NH⁷⁺ at a bond length of 0.6, lowest π state: a two-sided bound from Temple's inequality, and the terms that raise the lower bound

An electron moves around two fixed nuclei on the z axis: A, of charge 7, at z = −0.3, and B, of charge 1, at z = 0.3. Its distances are a from A and b from B. E is the lowest level with angular momentum 1 about the z axis. In atomic units, without the constant Coulomb energy between A and B,
  H = −∇²/2 + V, with V = −7/a − 1/b.
The task is to bound E from both sides, without a basis set. Proved bounds are rounded outwards at each step, starting from unrounded values. The window and the final percentages come from the printed energies, and a number after “at most” is rounded up.

Use the prolate spheroidal coordinates λ = 5(a + b)/3 and μ = 5(a − b)/3, and let p = λ² − μ², so that λ ≥ 1, −1 ≤ μ ≤ 1 and V = 20μ/p − 80λ/(3p). The lowest state is unique and has no nodes beyond those that its symmetry forces, so it is χ times a function of λ and μ, where χ = x + iy. As ∇²χ = 0, ∇²(χf) = χΔf, where Δf = ∇²f + 2∇χ·∇f/χ. Then
  |∇λ|² = 100(λ² − 1)/(9p), |∇μ|² = 100(1 − μ²)/(9p), ∇λ·∇μ = 0, Δλ = 400λ/(9p), Δμ = −400μ/(9p).

Let E₁ be the next level among states of this form, or the start of their continuum if there is none. On these states (H − E)(H − E₁) ≥ 0, as no level lies between. For a trial state with mean ⟨H⟩ < E₁ and variance σ² = ⟨H²⟩ − ⟨H⟩², that gives
  ⟨H⟩ − σ²/(E₁ − ⟨H⟩) ≤ E ≤ ⟨H⟩ (Temple's inequality).
E₁ may be replaced by a proved lower bound that is still above ⟨H⟩, but not by a variational estimate, which is too high. So first bound E₁ from below.

Give the nuclei shares κ₁ and κ₂ of the kinetic energy, with κ₁ + κ₂ = 1. The two parts are hydrogen-like, with levels −49/(2κ₁n²) and −1/(2κ₂n²) for n ≥ 2. At the best split, these add up to −(7/n₁ + 1/n₂)²/2. By Weyl's inequality, n₁ = n₂ = 2 bounds the lowest level, and n₁ = 3, n₂ = 2 the second. This proves E₁ ≥ −289/72 ≥ −4.02.

That argument ignores how much the two nuclei's lowest orbitals overlap. The Birman–Schwinger principle uses it. Let T = (k² − ∇²)/2. The eigenvalues of T⁻¹(1/a) are 1/(kn) for n ≥ 2, and the largest belongs to the Sturmian χ exp(−ka). So in the inner product ⟨f|T|g⟩,
  kT⁻¹(7/a + 1/b) ≤ 8/3 + (7Π₁ + Π₂)/6,
where Π₁ and Π₂ project on the two nuclei's Sturmians. Their overlap is O = (1 + w + w²/3) exp(−w), with w = 0.6k, so the second largest eigenvalue of 7Π₁ + Π₂ is Λ = 4 − √(9 + 7O²). At most one level lies below −k²/2 if 8/3 + Λ/6 ≤ k. Iterate, working from unrounded values and rounding k up:
  k | O | Λ | 8/3 + Λ/6
  2.84 | 0.6681 | 0.5180 | 2.7530
  2.76 | 0.6815 | 0.4998 | 2.7500
  2.75 | 0.6832 | 0.4975 | 2.7496
The condition holds at k = 2.75, which proves E₁ ≥ −3.79.

The better of these is E₁ ≥ −3.79. Now take ψ = χP exp(−S). For any function g,
  H(χg exp(−S)) = χ(Wg + ∇S·∇g − Δg/2) exp(−S), with W = V + ΔS/2 − |∇S|²/2.
The variance is the mean square of Hψ/ψ − ⟨H⟩, the deviation of the local energy. Each round shows how much of it lies in a few regions, but chooses its term by scanning a fixed list of 15 terms for P and 3 for S. A constant in a denominator is tried at two values, and the better is used. Terms are ranked by the lower bound that they give. The best term, one of the next four, the one with the lowest ⟨H⟩ and a few drawn at random are shortlisted and optimized more thoroughly, and the best of them is kept. A large variational calculation, which is no part of the proof, is done first to set the regions and the constants, to measure gains and to judge when to stop.
The tables below are only computed. Those of the shortlists use unrounded values, and leave out near-ties with the best. For each state that is kept, P is optimized again after S is rounded, and ⟨H⟩ and σ² are enclosed by quadrature with rigorous error bounds.

Start with S = 1.12λ + 0.96μ and P = 1. The local energy is
  W = −1568(λ² − 1)/(225p) − 5.12(1 − μ²)/p − 16λ/(9p) − 4μ/(3p),
so its mean and variance follow from those of its terms, which are shown rounded:
  term | mean | covariances with the terms so far
  (λ² − 1)/p | 0.832904 | 0.019652
  (1 − μ²)/p | 0.167096 | −0.019652, 0.019652
  λ/p | 0.466426 | −0.021762, 0.021762, 0.039728
  μ/p | −0.080206 | 0.003857, −0.003857, −0.017994, 0.021154
Then ⟨H⟩ ≈ −7.382207 and σ² ≤ 0.0210. Temple's correction is at most 0.0210/3.59 ≤ 0.00585, which proves −7.38806 ≤ E ≤ −7.38220.

Round 1. Of five regions, which may overlap, those with the most variance are:
  region | probability | share of σ² | mean deviation there
  a < 0.3 | 7% | 21% | 0.01
  b < 0.3 | 1% | 33% | −0.76
  μ > 0.3 | 7% | 57% | −0.26
With S = αλ + βμ, some shortlisted terms for P have these values of ∇S·∇g − Δg/2:
  g = μ⁵: (1000(2μ⁵ − μ³) + 500β(μ⁴ − μ⁶))/(9p)
  g = μ²: (100(5μ² − 1) + 200β(μ − μ³))/(9p)
  g = μ⁴: (200(7μ⁴ − 3μ²) + 400β(μ³ − μ⁵))/(9p)
  g = μ/λ: (100μ/λ³ + 100αμ/λ² + 100β/λ + 300μ/λ − 100αμ − 100βμ²/λ)/(9p)
With all the parameters optimized again for each shortlisted term:
  term | its coefficient | ⟨H⟩ | σ² | lower bound
  μ⁵ in P | −0.0099 | −7.382219 | 0.0189 | −7.38747
  μ² in P | 0.040 | −7.382821 | 0.00481 | −7.38416
  μ⁴ in P | 0.019 | −7.382522 | 0.0135 | −7.38629
  μ/λ in P | 0.025 | −7.381797 | 0.0213 | −7.38773
Keep μ² in P. Rounded, S = 1.116λ + 0.924μ and P = 1 + 0.04μ².
Then ⟨H⟩ ≈ −7.382778 and σ² ≤ 0.00498. Temple's correction is at most 0.00498/3.59 ≤ 0.00139, which proves −7.38417 ≤ E ≤ −7.38277.

Round 2. Of five regions, which may overlap, those with the most variance are:
  region | probability | share of σ² | mean deviation there
  λ > 4.09 | 8% | 33% | 0.14
  μ < −0.8 | 9% | 11% | 0.009
  μ > 0.3 | 8% | 13% | −0.007
With S = αλ + βμ, some shortlisted terms for P have these values of ∇S·∇g − Δg/2:
  g = 1/(1 + λ): (100α(1 − λ²)/(1 + λ)² + 200λ/(1 + λ)² + 100(1 − λ²)/(1 + λ)³)/(9p)
  g = 1/λ²: (300/λ⁴ + 200α/λ³ + 100/λ² − 200α/λ)/(9p)
  g = λ: (100α(λ² − 1) − 200λ)/(9p)
With all the parameters optimized again for each shortlisted term:
  term | its coefficient | ⟨H⟩ | σ² | lower bound
  1/(1 + λ) in P | −0.13 | −7.3835483 | 6.25×10⁻⁴ | −7.383722
  1/λ² in P | −0.014 | −7.3833597 | 0.00164 | −7.383817
  μ⁴ in S | 0.0037 | −7.3828272 | 0.00467 | −7.384127
  λ in P | 0.14 | −7.3834794 | 0.00107 | −7.383778
Keep 1/(1 + λ) in P. Rounded, S = 1.137λ + 0.924μ and P = 1 + 0.038μ² − 0.13/(1 + λ).
Then ⟨H⟩ ≈ −7.3835424 and σ² ≤ 6.52×10⁻⁴. Temple's correction is at most 6.52×10⁻⁴/3.59 ≤ 1.82×10⁻⁴, which proves −7.383725 ≤ E ≤ −7.383542.

Round 3. Of five regions, which may overlap, those with the most variance are:
  region | probability | share of σ² | mean deviation there
  a < 0.3 | 7% | 17% | −0.018
  b < 0.3 | 1% | 31% | −0.05
  μ > 0.3 | 8% | 43% | −0.007
With all the parameters optimized again for each shortlisted term:
  term | its coefficient | ⟨H⟩ | σ² | lower bound
  μ³ in S | −0.0075 | −7.38356176 | 1.24×10⁻⁴ | −7.3835961
  μ/λ in P | no gain (meaning under about 1% of what is left to gain)
  μ² in S | 0.052 | −7.38355111 | 5.21×10⁻⁴ | −7.383696
  λ in P | −0.034 | −7.38356534 | 5.55×10⁻⁴ | −7.383720
  μ⁴ in P | −0.0035 | −7.38355239 | 5.07×10⁻⁴ | −7.383693
  μ⁵ in P | 0.0042 | −7.38355767 | 3.02×10⁻⁴ | −7.3836417
Keep μ³ in S, although λ in P gives a lower ⟨H⟩. Rounded, S = 1.137λ + 0.927μ − 0.0075μ³ and P = 1 + 0.0433μ² − 0.13/(1 + λ).
Then ⟨H⟩ ≈ −7.38355878 and σ² ≤ 1.36×10⁻⁴. Temple's correction is at most 1.36×10⁻⁴/3.59 ≤ 3.79×10⁻⁵, which proves −7.3835967 ≤ E ≤ −7.3835587.
The last table's best bound is within the search's tolerance of the large calculation's E, so stop here.

The window is 3.8×10⁻⁵ wide, at most 5.2×10⁻⁶ of the binding energy below the continuum for this symmetry at 0. The large variational calculation gives E ≈ −7.3835805 and E₁ ≤ −3.54 (computed). So 43% of the window lies below E, and a better bound on E₁ could cut Temple's correction by at most 7%.